Proving the ground-state spin of a dimer of face-sharing t₂g ions with eight electrons as the crystal field varies

The cluster has six orbitals and eight electrons, with model parameters in eV:
- ions A and B: orbitals a, e and e′ at ε = 0; U = 3, J = 0.7
Each atom has Σ εᵢnᵢ + U Σ nᵢ↑nᵢ↓, plus Kanamori's (U − 5J/2)nᵢnⱼ − 2J Sᵢ·Sⱼ + J(c†ᵢ↑c†ᵢ↓cⱼ↓cⱼ↑ + h.c.) for each pair of its orbitals. The hopping −t Σσ (c†ᵢσ cⱼσ + h.c.) has t = 1 for A(a)–B(a); t = −0.25 for A(e)–B(e) and A(e′)–B(e′).

Let H(λ) be this Hamiltonian with λ eV added to the levels of A(a) and B(a). E(S) is the finite model's lowest energy with eight electrons and total spin S. Which spin is lowest at each point of 0 ≤ λ ≤ 4?

Lower bounds are rounded down, intervals where the spin is proved are rounded inwards, and those that contain a crossing outwards. Percentages come from the printed intervals.

Values on a grid prove nothing in between, but each E is a minimum of functions linear in λ, and so is concave. It therefore lies above the chord through any two lower bounds, between their points, and below the straight line ⟨H(λ)⟩ of any one trial state, whose slope is that state's occupation of the raised orbitals. The lower bounds below come from verified Cholesky factorizations (the numbers of multiplets are 105 for S = 0, 105 for S = 1 and 15 for S = 2; 0.2 s in all), and the lines from the lowest state at each point, rounded upwards.

λ | E(0) ≥ | line above E(0) | E(1) ≥ | line above E(1) | E(2) ≥ | line above E(2)
0 | 16.9749 | 16.975 + 2.0078λ | 16.9428 | 16.9429 + 2.0152λ | 16.9214 | 16.9215 + 3.0001λ
0.05 | 17.0753 | 16.975 + 2.0075λ | 17.0435 | 16.9429 + 2.0144λ | 17.0714 | 16.9215 + 3.0001λ
2 | 20.9831 | 16.9789 + 2.0022λ | 20.9575 | 16.9504 + 2.0036λ | 21.5773 | 17.5774 + 2.0001λ
2.2 | 21.3835 | 16.9793 + 2.002λ | 21.2646 | 18.9489 + 1.0527λ | 21.9773 | 17.5774 + 2.0001λ
2.5 | 21.6334 | 21.1542 + 0.1918λ | 21.5790 | 18.971 + 1.0433λ | 22.5773 | 17.5774 + 2.0001λ
2.56 | 21.6440 | 21.2276 + 0.1627λ | 21.6415 | 18.975 + 1.0417λ | 22.6973 | 17.5774 + 2.0001λ
4 | 21.7707 | 21.5521 + 0.0547λ | 23.1230 | 19.0434 + 1.02λ | 25.5773 | 17.5774 + 2.0001λ

The lines above E(1) from λ = 0.05 and 2 meet at λ ≈ 0.69444, at a height of 18.3418. The nearest rival chord, under E(0), is at 18.3668 there and clears both ends too, so S = 1 on that whole interval. Between λ = 0 and 0.05, the chord under E(1) minus the line 16.9215 + 3.0001λ above E(2) goes from 0.0213 to −0.028005, which gives S = 2 from 0 up to 0.02160. Between λ = 0.05 and 0, the chord under E(2) minus the line 16.9429 + 2.0144λ above E(1) goes from 0.02778 to −0.0215, which gives S = 1 from 0.05 down to 0.02182. Between λ = 4 and 2.56, the chord under E(1) minus the line 21.5521 + 0.0547λ above E(0) goes from 1.3521 to −0.050632, which gives S = 0 from 4 down to 2.612. The points were chosen one at a time, each near the middle of a long stretch that was still open. Using every interval's chords and the lines from its two ends, they decide this much:

point added | proved | share of the range left open
0 and 4 | S = 2 on (0, 0.01); S = 0 on (3.1, 4) | 77%
2 | S = 2 on (0, 0.02); S = 1 on (0.07, 2.01); S = 0 on (2.69, 4) | 18%
2.5 | S = 2 on (0, 0.02); S = 1 on (0.07, 2.03) and (2.29, 2.55); S = 0 on (2.57, 4) | 8.3%
2.2 | S = 2 on (0, 0.021); S = 1 on (0.069, 2.556); S = 0 on (2.566, 4) | 1.5%
0.05 | S = 2 on (0, 0.0216); S = 1 on (0.0219, 2.5568); S = 0 on (2.5654, 4) | 0.22%
2.56 | S = 2 on (0, 0.0216); S = 1 on (0.02182, 2.56235); S = 0 on (2.56302, 4) | 0.022%

The quintet and the triplet cross somewhere in 0.02160 ≤ λ ≤ 0.02182. At λ = 0 their lines' slopes are 3.0001 and 2.0152, so raising λ favours the triplet. The triplet and the singlet cross somewhere in 2.56235 ≤ λ ≤ 2.56302. At λ = 2.56 their lines' slopes are 1.0417 and 0.1627, so raising λ favours the singlet.